Ground-state bootstrap of an anharmonic well in a magnetic field

A spinless particle of unit mass and charge moves in ℝ³, with ħ = 1, in a uniform field B = 1 along z. H = ½(p − A)² + V, with A = ½B(−y, x, 0) and
  V = 0.5x⁴ + 2y² + 0.25y⁴ + 0.1z⁴ − 0.25x²yz − 0.25yz.
Bound the ground energy E₀ on both sides.

Bounds, including those on V and trial energies, are rounded outwards (lower ones down, upper ones up). Widths and growth factors come from the printed numbers, and keep two significant digits.

Expanded,
  H = 0.5p_x² + 0.5p_y² + 0.5p_z² − 0.5xp_y + 0.5yp_x + 0.5x⁴ − 0.25x²yz + 0.25y⁴ + 0.1z⁴ + 0.125x² + 2.125y² − 0.25yz.
Means are averaged over the symmetries x → −x with complex conjugation; (x, y, z) → (−x, −y, −z). The equations of motion are
  i[H, x] = p_x + 0.5y
  i[H, y] = p_y − 0.5x
  i[H, z] = p_z
  i[H, p_x] = 0.5p_y − 2x³ + 0.5xyz − 0.25x
  i[H, p_y] = −0.5p_x + 0.25x²z − y³ − 4.25y + 0.25z
  i[H, p_z] = 0.25x²y − 0.4z³ + 0.25y
and stationarity gives
  O = xy: ⟨xp_y⟩ + ⟨yp_x⟩ − 0.5⟨x²⟩ + 0.5⟨y²⟩ = 0
  O = xp_x: ⟨p_x²⟩ + 0.5⟨xp_y⟩ + 0.5⟨yp_x⟩ − 2⟨x⁴⟩ + 0.5⟨x²yz⟩ − 0.25⟨x²⟩ = 0
  O = yp_y: ⟨p_y²⟩ − 0.5⟨xp_y⟩ − 0.5⟨yp_x⟩ + 0.25⟨x²yz⟩ − ⟨y⁴⟩ − 4.25⟨y²⟩ + 0.25⟨yz⟩ = 0
  O = zp_z: ⟨p_z²⟩ + 0.25⟨x²yz⟩ − 0.4⟨z⁴⟩ + 0.25⟨yz⟩ = 0
No operator lowers the ground energy, so ⟨O†[H, O]⟩ ≥ 0:
  O = x − iy: −⟨xp_y⟩ + ⟨yp_x⟩ + 0.5⟨x²⟩ + 0.5⟨y²⟩ + 1 ≥ 0
  O = p_x + ip_y: −0.5⟨p_x²⟩ − 0.5⟨p_y²⟩ + 2⟨x³p_y⟩ + 0.25⟨x²zp_x⟩ − 0.5⟨xyzp_y⟩ − ⟨y³p_x⟩ + 0.25⟨xp_y⟩ − 4.25⟨yp_x⟩ + 0.25⟨zp_x⟩ + 3⟨x²⟩ + 1.5⟨y²⟩ − 0.25⟨yz⟩ + 2.25 ≥ 0
  O = p_x − ip_y: 0.5⟨p_x²⟩ + 0.5⟨p_y²⟩ − 2⟨x³p_y⟩ − 0.25⟨x²zp_x⟩ + 0.5⟨xyzp_y⟩ + ⟨y³p_x⟩ − 0.25⟨xp_y⟩ + 4.25⟨yp_x⟩ − 0.25⟨zp_x⟩ + 3⟨x²⟩ + 1.5⟨y²⟩ − 0.25⟨yz⟩ + 2.25 ≥ 0
  O = p_x − ix: −⟨p_x²⟩ + 0.5⟨xp_y⟩ − 0.5⟨yp_x⟩ − 2⟨x⁴⟩ + 0.5⟨x²yz⟩ + 2.75⟨x²⟩ − 0.25⟨yz⟩ + 0.625 ≥ 0
  O = p_z − iz: −⟨p_z²⟩ + 0.25⟨x²yz⟩ − 0.4⟨z⁴⟩ + 0.25⟨yz⟩ + 0.6⟨z²⟩ + 0.5 ≥ 0
Products of x and p are Weyl-ordered.

The lowest Landau level and V ≥ −0.001, which a sum of squares proves, give E₀ ≥ 0.499. With mixed moments, H equals 1.6 + Σ v†Gv, where the positive pivots of G's Gaussian elimination show that it is a sum of squares:
  v = (z², yz, y², x², 1), G = [0.1, 0, −0.02, 0, −0.085; 0, 0.04, 0, −0.125, 0.055; −0.02, 0, 0.25, 0, −0.0375; 0, −0.125, 0, 0.5, −0.2375; −0.085, 0.055, −0.0375, −0.2375, 0.22], pivots ≈ 0.10, 0.040, 0.25, 0.11, 0.021
    v†Gv = 0.5x⁴ − 0.25x²yz + 0.25y⁴ + 0.1z⁴ − 0.475x² − 0.075y² + 0.11yz − 0.17z² + 0.22
  v = (p_z, p_y, ip_x, iz, iy, x), G = [0.5, 0, −0.01, −0.28, 0.07, 0; 0, 0.5, −0.16, 0.067, −1, −0.25; −0.01, −0.16, 0.5, 0, 0.25, 0.54; −0.28, 0.067, 0, 0.17, −0.18, −0.02; 0.07, −1, 0.25, −0.18, 2.2, 0.44; 0, −0.25, 0.54, −0.02, 0.44, 0.6], pivots ≈ 0.50, 0.50, 0.45, 0.0037, 0.17, 9.7×10⁻⁴
    v†Gv = 0.5p_x² + 0.5p_y² + 0.5p_z² − 0.5xp_y + 0.5yp_x + 0.6x² + 2.2y² − 0.36yz + 0.17z² − 1.82
So E₀ ≥ 1.6.

By themselves, squares O†O with O above weight 2 add nothing, since their leading terms can't cancel. They count in the rows that impose both ⟨O†O⟩ ≥ 0 and ⟨O†[H, O]⟩ ≥ 0. The weights are 1 for x, y and z and 2 for each momentum. The table has the least and greatest ⟨H⟩ that the constraints allow, for all O up to a weight, from exactly checked semidefinite duals. The width between them is relative to E₀ − min V ≈ 1.95.

constraints | free moments | lower | upper | width | seconds
squares only | 21 | 1.67 | none | — | 0.03
both, weight 2 | 20 | 1.67 | 2.40 | 0.37 | 0.06
both, weight 3 | 56 | 1.9438 | 1.976 | 0.017 | 0.3
both, weight 4 | 121 | 1.946389 | 1.94683 | 2.3×10⁻⁴ | 4
both, weight 5 | 245 | 1.94640252 | 1.94640311 | 3.0×10⁻⁷ | 61

A trial state with 24 oscillator states a mode gives E₀ ≤ 1.94640256. With constraints left out at weight 3, each bound's distance from the opposite end of the best interval, [1.94640252, 1.94640256], grows by the factor in brackets:

restriction | lower | upper
momenta appear in no product | 1.9398 (×2.5) | 2.37 (×14)
no O above weight 2 mixes variables | 1.921 (×9.8) | 1.983 (×1.2)
⟨O†[H, O]⟩ ≥ 0 only to weight 2, stationarity kept | 1.67 (×110) | 2.40 (×15)
⟨O†O⟩ only to weight 2 | 1.67 (×110) | 2.40 (×15)

With ⟨H⟩ at most the trial state's energy, the constraints bound other means, beside uncertified values.

mean of | certified at weight 3 | an optimum with squares only
L = xp_y − yp_x | [0.0151, 0.0191] | 0.046
x² + y² | [0.5758, 0.5840] | 0.72
x² − y² | [0.1257, 0.1341] | 0.25
(x² + y²)² | [0.646, 0.659] | 0.54

The trial states (x + iy)ᵐ exp(−(x² + y²)/4v − z²/2.36) have energies
  m = 0: 0.25/v + 1866137/5900000 + 2.25v + 2.25v² ≤ 2.014 at v = 0.27
  m = 1: 0.5/v − 1083863/5900000 + 4.5v + 6.75v² ≤ 3.364 at v = 0.25
At B = 0, weight 3 and a trial state put the ground energy in [1.8742, 1.8770], so the diamagnetic shift is in [0.06940, 0.07221]. In other fields, at weight 3:

B | E₀ | ⟨xp_y − yp_x⟩
0.5 | [1.891, 1.926] | [0.0056, 0.0129]
1.5 | [2.027, 2.058] | [0.018, 0.035]
2 | [2.140, 2.169] | [0.025, 0.045]